The saturation field of the spin-1 Heisenberg two-leg ladder with four-spin exchange

Each cell n ∈ ℤ has spins aₙ and bₙ of length 1 (ħ = 1), and

H = H₀ − h Sᶻ_total, with H₀ = Σₙ [aₙ·aₙ₊₁ + bₙ·bₙ₊₁ + aₙ·bₙ − 0.5 (aₙ·bₙ)(aₙ₊₁·bₙ₊₁)].

Bracket h_sat, the least h at which the polarized state is a ground state.

Bounds and percentage ranges are rounded outwards (lower ends down, upper ends up). Excesses come from the printed numbers.

The polarized state has ⟨H₀⟩ = 3 × 1 − 0.5 × 1 = 2.5 per cell. A magnon (one spin lowered by a step) of momentum k costs an eigenvalue of h + T, where the Hermitian matrix T has

T_aa = −2 + 2 cos k, T_bb = −2 + 2 cos k, T_ab = 0.

With u = cos k, det(h + T) = (h + 2u − 2)². This is h² at k = 0 and (h − 4)² at k = π. Over all k, the largest root in h occurs at k = π. Below it a magnon lowers the energy, so h_sat ≥ h₁ = 4, where det(h + T) = 4(u + 1)².

N magnons that change H₀ by E prove h_sat ≥ −E/N. A site named twice is lowered twice. On Bloch sums of the magnon pairs a₁b₁, a₁b₂, b₁a₂ and b₁a₃ with momentum 0, H₀ changes by [[−4, 2, 2, 0], [2, −4.5, −0.5, 0], [2, −0.5, −4.5, 2], [0, 0, 2, −4]], with lowest level at most −7.7528, so h_sat ≥ 3.8764, not yet above h₁. Each row below limits the span from the first magnon to the last, in sites ordered a₁, b₁, a₂, …, which cramps the larger N.

N | greatest span | states | momentum | mean span | h_sat ≥ | above h₁?
2 | 48 | 98 | 0 | 2.8 | 4.2317 | yes
3 | 24 | 648 | π | 5.4 | 4.2858 | yes
4 | 12 | 860 | 0 | 6.5 | 4.3147 | yes
5 | 8 | 756 | π | 6.0 | 4.1472 | yes
6 | 6 | 432 | 0 | 5.3 | 3.6547 | no

The four magnons favour b₁a₂b₃a₄ (2.4%), a₁b₂a₃b₄ (2.3%) and a₁b₂b₃a₄ (1.8%), with the rest spread over other configurations. A matrix-product state of bond dimension 16 has ⟨H₀⟩ ≤ −1.88164 and ⟨Sᶻ⟩ ≥ 1.02639 per cell, which gives h_sat ≥ (2.5 + 1.88164)/(2 − 1.02639) ≥ 4.5004.

From above, H is the sum of the translates of

K = a₁·a₂ + b₁·b₂ + (1/2) (a₁·b₁ + a₂·b₂) − (1/2) (a₁·b₁)(a₂·b₂) − h[(1/2) (aᶻ₁ + aᶻ₂ + bᶻ₁ + bᶻ₂)],

whose polarized state lies below all its states with 1, 2, 3 and 4 magnons beyond h ≈ 4.000, 4.861, 4.667 and 4.181 respectively (no larger number needs more than the highest of these), so h_sat ≤ 4.861. Longer runs of sites, and added terms that cancel between translates, give these upper bounds:

best cluster tried of each length | equal shares | best terms added | excess over 4.5004 | time
a₁…b₂ | 4.861 | 4.861 | 8.0% | 0.06 s
a₁…a₃ | 5.290 | 4.652 | 3.4% | 0.2 s
a₁…b₃ | 4.861 | 4.600 | 2.2% | 1 s

So 4.5004 ≤ h_sat ≤ 4.600, which exceeds h₁ by 12.5 to 15.0%. The lower bound comes from the matrix-product state, and the upper from the row a₁…b₃, by separate certificates that are not printed.

With coupling g on (aₙ·bₙ)(aₙ₊₁·bₙ₊₁):

g | h₁ | reached at | best upper bound on a₁…b₃
−0.25 | 5 | k = π | 5.0001
−0.75 | 4 | k = π | 4.5631
−1 | 4 | k = π | 4.6330
−1.5 | 4 | k = π | 5.0608
−2 | 4 | k = π | 5.7024